Lowest level of a polyomino of 14 squares with free, repulsive and attractive walls

· · · · A · · ·
· · B C D E F G
H I J K L M N ·

In the union of these 14 unit squares, a particle has the energy ∫|∇ψ|² + ∮αψ², so that ∂ψ/∂n + αψ = 0 on the boundary. Here α = −1 along the right of A; α = 2 along the right of N; and α = 0 (free, or Neumann) on every other wall. Bound the lowest eigenvalue λ, in the continuum, and decide its sign. Which shared edges matter most to the lower bound?

Bounds are rounded outwards (lower ones down, upper ones up). Gaps and losses come from the printed numbers.

A constant ψ gives λ ≤ (2×1 − 1×1)/14 = 1/14. Along a straight run of squares, the energy per unit probability is at least the lowest level of an interval with the same length and end coefficients.

direction | runs | length | α at the ends | level ≥
along x | A | 1 | −1, 0 | −1.440
along x | BCDEFG | 6 | 0, 0 | 0
along x | HIJKLMN | 7 | 0, 2 | 0.043
along y | ADL | 3 | 0, 0 | 0
along y | BJ, CK, EM, FN | 2 | 0, 0 | 0
along y | G, H, I | 1 | 0, 0 | 0

No square's two runs are cheaper than A's, so slicing gives λ ≥ −1.44.

From above, try a piecewise bilinear ψ with these corner values:

 ·  ·  ·  · 10 19  ·  ·  ·
 ·  ·  3  3  7  9  3  2  1
 2  2  2  3  4  4  3  1  2
 2  2  2  3  3  3  2  1  ·

Summed over A to N, ∫|∇ψ|² = (484 + 4 + 60 + 106 + 136 + 16 + 4 + 0 + 0 + 6 + 4 + 6 + 12 + 16)/6 = 427/3 and ∫ψ² = (4786 + 274 + 678 + 1348 + 874 + 190 + 82 + 144 + 144 + 228 + 382 + 444 + 330 + 118)/36 = 5011/18. The integral of ψ² is 613/3 where α = −1 and 1 where α = 2. So λ ≤ −1080/5011 ≤ −0.2155.

Hersch's method gives each shared edge its own number p, and adds p∫ψ² over that edge to the energy on one side and −p∫ψ² on the other, which changes nothing in total. Each square then separates into intervals with these Robin coefficients at their ends (α at walls), and λ is at least the lowest square's level. The table gives each interval's two coefficients and its ground state, with rounded constants and coordinates measured within the square, and adds up the exact levels, each rounded down.

square | x ends: ground state | y ends: ground state | level ≥
A | (0, −1): cosh(1.20x) | (1.41, 0): cos(0.969(1−y)) | −1.440 + 0.938 = −0.502
B | (0, −0.61): cosh(0.870x) | (0.28, 0): cos(0.506(1−y)) | −0.757 + 0.255 = −0.502
C | (0.61, −0.95): cosh(1.01x + 0.70) | (0.64, 0): cos(0.724(1−y)) | −1.029 + 0.524 = −0.505
D | (0.95, 0.99): cos(1.29x − 0.63) | (0.62, −1.41): cosh(1.47y + 0.45) | 1.663 − 2.167 = −0.504
E | (−0.99, 0.8): cosh(1.02(1−x) + 1.1) | (0.67, 0): cos(0.737(1−y)) | −1.044 + 0.543 = −0.501
F | (−0.8, 0.43): cosh(0.899(1−x) + 0.52) | (0.36, 0): cos(0.566(1−y)) | −0.809 + 0.320 = −0.489
G | (−0.43, 0): cosh(0.707(1−x)) | (0, 0): 1 | −0.500
H | (0, −0.43): cosh(0.707x) | (0, 0): 1 | −0.500
I | (0.43, −0.63): cosh(0.709x + 0.70) | (0, 0): 1 | −0.504
J | (0.63, −0.51): sinh(0.440x + 0.86) | (0, −0.28): cosh(0.555y) | −0.194 − 0.309 = −0.503
K | (0.51, −0.11): cos(0.550x − 0.75) | (0, −0.64): cosh(0.896y) | 0.302 − 0.803 = −0.501
L | (0.11, 0.17): cos(0.522x − 0.21) | (0, −0.62): cosh(0.879y) | 0.272 − 0.772 = −0.500
M | (−0.17, 0.71): cos(0.595x + 0.28) | (0, −0.67): cosh(0.922y) | 0.354 − 0.850 = −0.496
N | (−0.71, 2): sinh(0.302(1−x) + 0.15) | (0, −0.36): cosh(0.638y) | −0.092 − 0.408 = −0.500

Hence λ ≥ −0.505, set by C. Subdividing tightens this. Each row below uses the optimal p on its grid for the lower bound, and Rayleigh–Ritz with piecewise biquadratic functions for the upper one. The best trial state's kinetic energy is 0.906. Graded parts grow as 1:3:5:… from both ends.

parts per side | numbers p | functions | lower | upper | gap/kinetic energy | time
1 | 17 | 79 | −0.501 | −0.408 | 10% | 6 ms
2 equal | 90 | 269 | −0.475 | −0.423 | 5.7% | 10 ms
4 graded | 404 | 985 | −0.447 | −0.432 | 1.7% | 30 ms
8 graded | 1704 | 3761 | −0.4379 | −0.4342 | 0.41% | 0.2 s
16 graded | 6992 | 14689 | −0.43545 | −0.43451 | 0.10% | 0.5 s

The attraction pulls λ below zero, which the bilinear trial state is the first to prove.

The undivided squares give −0.5009 with optimal p. Here one edge at a time is held at p = 0, a plain Neumann cut, and the others are re-optimized.

edge | size of its best p | λ ≥ | loss
A–D | 1.41 | −1.4393 | 0.9384
D–E | 0.99 | −0.6148 | 0.1139
C–D | 0.95 | −0.6115 | 0.1106
D–L | 0.62 | −0.5157 | 0.0148
C–K | 0.64 | −0.5143 | 0.0134
E–M | 0.68 | −0.5143 | 0.0134
E–F | 0.81 | −0.5140 | 0.0131
B–C | 0.61 | −0.5113 | 0.0104
M–N | 0.71 | −0.5079 | 0.0070
J–K | 0.50 | −0.5059 | 0.0050
I–J | 0.63 | −0.5048 | 0.0039
F–G | 0.43 | −0.5029 | 0.0020
B–J | 0.29 | −0.5022 | 0.0013
F–N | 0.36 | −0.5019 | 0.0010

No other edge costs more than the last row.